Replacing the long-range repulsion in an 11-dot piece of the triangular lattice by a short-range lower bound

The dots, with one orbital each, lie on a triangular grid:

   1           2   3
 4   5   6   7   8   9
      10      11

The 16 nearest-neighbour bonds are 2–3, 4–5–6–7–8–9, 1–4, 1–5, 2–7, 2–8, 3–8, 3–9, 5–10, 6–10, 7–11 and 8–11. The Hamiltonian is H = −t Σ hᵢⱼ + U Σ nᵢ↑nᵢ↓ + Σ Vᵢⱼnᵢnⱼ, where hᵢⱼ = Σσ (c†ᵢσ cⱼσ + h.c.) hops along a bond. Here t = 1 and U = 12, so energies are in units of t. The last sum has each pair of dots once. At r spacings apart, Vᵢⱼ is 3/r rounded to 0.01.

E₀ is the lowest energy of this finite extended Hubbard model with four electrons. How much of the repulsion can a short-range model keep, while staying below it as an operator?

Bounds are rounded outwards (lower ones down, upper ones up), and the uniform repulsion W is rounded down. Errors come from the printed numbers.

Up to one-body terms the repulsion is ½Σᵢⱼ Vᵢⱼnᵢnⱼ, with Vᵢᵢ = U. Some of its rows are:
dot 1: 12.00, 1.00, 0.75, 3.00, 3.00, 1.73, 1.13, 0.83, 0.65, 1.50, 0.87
dot 2: 1.00, 12.00, 3.00, 0.83, 1.13, 1.73, 3.00, 3.00, 1.73, 1.13, 1.73
dot 3: 0.75, 3.00, 12.00, 0.65, 0.83, 1.13, 1.73, 3.00, 3.00, 0.87, 1.50
dot 4: 3.00, 0.83, 0.65, 12.00, 3.00, 1.50, 1.00, 0.75, 0.60, 1.73, 0.83
dot 5: 3.00, 1.13, 0.83, 3.00, 12.00, 3.00, 1.50, 1.00, 0.75, 3.00, 1.13
dot 6: 1.73, 1.73, 1.13, 1.50, 3.00, 12.00, 3.00, 1.50, 1.00, 3.00, 1.73

Put xᵢ = nᵢ − ρᵢ, with ρ = (0.45, 0.3, 0.41, 0.48, 0.39, 0.27, 0.26, 0.42, 0.38, 0.41, 0.23) rounded from the density of H's numerical ground state and adjusted so that Σxᵢ = 0; all eigenvalues below are on such neutral vectors. If V − W is positive semidefinite on them, dropping ½x·(V − W)x can only lower the energy. This is Onsager's argument, and it leaves the repulsion W and a one-body potential. The simpler model's ground state, tried in the full H, also gives an upper bound. A uniform on-site W can be as large as V's least eigenvalue, 7.934, whose charge pattern is (0.03, 0.28, −0.23, 0.12, −0.33, 0.51, −0.64, 0.21, −0.02, −0.07, 0.15). With W = 7.93, the dropped term's mean in H's numerical ground state is spread over V's eigenvectors as follows.

eigenvalue v | ⟨x²⟩ along it | ½(v − 7.93)⟨x²⟩
7.934 | 0.2907 | 0.001
8.191 | 0.3261 | 0.043
8.467 | 0.3399 | 0.091
8.553 | 0.3406 | 0.106
8.917 | 0.3817 | 0.188
9.276 | 0.3263 | 0.220
10.594 | 0.2373 | 0.316
10.853 | 0.1751 | 0.256
12.559 | 0.1534 | 0.355
17.402 | 0.0223 | 0.106

A small semidefinite program then chooses, for each of two ranges, a W that is positive semidefinite on neutral vectors and makes that mean nearly least, and V − W ⪰ 0 is checked exactly after rounding. The table has each entry where some W isn't 0.

dot or pair | V | W on-site | W up to one bond
1 | 12.00 | 8.68 | 11.03
2 | 12.00 | 7.51 | 9.86
3 | 12.00 | 8.54 | 10.16
4 | 12.00 | 8.94 | 10.85
5 | 12.00 | 8.04 | 10.26
6 | 12.00 | 7.84 | 8.66
7 | 12.00 | 7.58 | 9.71
8 | 12.00 | 8.01 | 10.24
9 | 12.00 | 8.56 | 10.12
10 | 12.00 | 8.74 | 9.11
11 | 12.00 | 8.63 | 9.94
1–4 | 3.00 | 0 | 2.11
1–5 | 3.00 | 0 | 1.78
2–3 | 3.00 | 0 | 1.16
2–7 | 3.00 | 0 | 1.01
2–8 | 3.00 | 0 | 1.11
3–8 | 3.00 | 0 | 1.32
3–9 | 3.00 | 0 | 1.33
4–5 | 3.00 | 0 | 1.72
5–6 | 3.00 | 0 | 0.78
5–10 | 3.00 | 0 | 0.86
6–7 | 3.00 | 0 | 0.80
6–10 | 3.00 | 0 | 0.37
7–8 | 3.00 | 0 | 1.19
7–11 | 3.00 | 0 | 1.22
8–9 | 3.00 | 0 | 1.32
8–11 | 3.00 | 0 | 1.27

Each interacting model's energy is certified by Cholesky factorization in every spin sector, in about 1.0 s. The best determinant found, which breaks spin symmetry with |n↑ − n↓| up to 0.49, gives 0.065, which is 0.929 above the last row's upper bound. Errors are measured from that bound, as shares of this correlation energy.

W | largest eigenvalue of V − W | dropped term's mean in H's state | Σ⟨nᵢ↑nᵢ↓⟩ in the simpler model | E₀ ≥ | E₀ ≤ | lower bound's error
none (Hartree) | 17.40 | 11.964 | 0.41 | −14.404 | 3.229 | 1457%
uniform on-site | 9.47 | 1.682 | 0.07 | −2.656 | −0.720 | 193%
on-site | 9.05 | 1.204 | 0.07 | −2.180 | −0.716 | 142%
up to one bond | 4.06 | 0.321 | 0.06 | −1.196 | −0.851 | 36%
all of V | 0.00 | 0.000 | 0.06 | −0.865 | −0.864 | –

Cutting V off in the fluctuations x, while keeping the one-body potential, isn't safe. Taking U alone or U and the bonds' Vᵢⱼ as W leaves least eigenvalues of −4.07 and −4.13 in V − W, and gives energies of about 2.608 and −0.613, both above E₀.